A metal ion with 5 nuclei, in a field

An electron spin 1/2 has H = 200 Sᶻ + Σ A S·I (model values, MHz) with 1 × ⁵¹V (I = 7/2, A = 50) and 4 × ¹H (I = 1/2, A = 15). Bound the lowest energy E at M = Sᶻ + Σ Iᶻ = −4, 0 and 4.

Bounds are rounded outwards (lower ones down, upper ones up), and the pieces' minima and the coefficients in Hψ/ψ are rounded down. Gains and percentages come from the printed bounds.

A star of bonds has no sign problem, so by Perron–Frobenius each group's total spin K is maximal in the lowest state, K = (7/2, 2). Give each a piece A S·K + βSᶻ − μm, with m = Sᶻ + Kᶻ. These sum to H − μM if Σβ = 200 + μ, and then E ≥ μM + the sum of their minima. Their lower Breit–Rabi levels are −A/4 − μm − ½√(A²(K+½)² + 2Aβm + β²), or AK/2 ± β/2 − μm in the stretched states m = ±(K+½). With μ = 0, β = (154, 46) gives E ≥ −178.268 − 41.141 = −219.409 at every M.

Barta's bound is E ≥ min Hψ/ψ for any ψ > 0, with the off-diagonal elements made negative. View a group as 2K qubits with n up, and take ψ = Π zⁿ. To the diagonal energy, flip-flops add −Σ|A|z(2K − n)/2 with the electron up, and −Σ|A|n/(2z) with it down.

M = −4. The basis state Sᶻ = −1/2, Kᶻ = (−3/2, −2) gives E ≤ −(200 − 50×3/2 − 15×2)/2 = −47.5. With μ = −25 the minima are:
  A = 50, β = 157, at m = −3: −12.5 − 75 − ½√(200² − 47100 + 157²) ≥ −153.737
  A = 15, β = 18, at m = −5/2 (stretched): 15 − 9 − 62.5 ≥ −56.500
So E ≥ −153.737 − 56.500 + 100 = −110.237. With z = (0.69, 0.14), Hψ/ψ is at least:
  electron up, Σn = 1: −127.45 + 42.25n₁ + 8.55n₂, least at (0, 1): −118.9
  electron down, Σn = 2: 2.5 − 61.232n₁ − 61.072n₂, least at (2, 0): −119.964
So E ≥ −119.964 by Barta. Diagonalizing 5 states certifies [−107.812, −107.811], with ⟨Kᶻ⟩ ≈ (−1.89, −1.93).

M = 0. The basis state Sᶻ = −1/2, Kᶻ = (5/2, −2) gives E ≤ −(200 + 50×5/2 − 15×2)/2 = −147.5. With μ = −12 the minima are:
  A = 50, β = 134, at m = 2: −12.5 + 24 − ½√(200² + 26800 + 134²) ≥ −134.065
  A = 15, β = 54, at m = −3/2: −3.75 − 18 − ½√(37.5² − 2430 + 54²) ≥ −43.500
So E ≥ −134.065 − 43.500 = −177.565. With z = (1.87, 1), Hψ/ψ is at least:
  electron up, Σn = 5: −359.75 + 71.75n₁ + 15n₂, least at (1, 4): −228
  electron down, Σn = 6: 2.5 − 38.369n₁ − 15n₂, least at (6, 0): −227.714
So E ≥ −228 by Barta. Diagonalizing 10 states certifies [−174.891, −174.890], with ⟨Kᶻ⟩ ≈ (2.17, −1.76).

M = 4. The basis state Sᶻ = −1/2, Kᶻ = (7/2, 1) gives E ≤ −(200 + 50×7/2 + 15×1)/2 = −195. With μ = −6 the minima are:
  A = 50, β = 125, at m = 3: −12.5 + 18 − ½√(200² + 37500 + 125²) ≥ −147.082
  A = 15, β = 69, at m = 1/2: −3.75 + 3 − ½√(37.5² + 1035 + 69²) ≥ −43.184
So E ≥ −147.082 − 43.184 − 24 = −214.266. With z = (7.4, 27), Hψ/ψ is at least:
  electron up, Σn = 9: −2107.5 + 210n₁ + 210n₂, least at (7, 2): −217.5
  electron down, Σn = 10: 2.5 − 28.379n₁ − 7.778n₂, least at (7, 3): −219.487
So E ≥ −219.487 by Barta. Diagonalizing 5 states certifies [−208.1643, −208.1642], with ⟨Kᶻ⟩ ≈ (3.39, 1.07).

Each bound's distance from the upper end of E's enclosure, relative to that end's gain below the basis state. The last two bounds optimize a log ψ that is quadratic in the n's:
M | gain | pieces | Barta | quadratic, lower | quadratic, upper
−4 | 60.311 | 4.0% | 20% | −107.812 (<0.01%) | −107.811 (<0.01%)
0 | 27.39 | 9.8% | 194% | −175.02 (0.47%) | −174.884 (0.022%)
4 | 13.1642 | 46% | 86% | −208.1643 (<0.01%) | −208.1642 (<0.01%)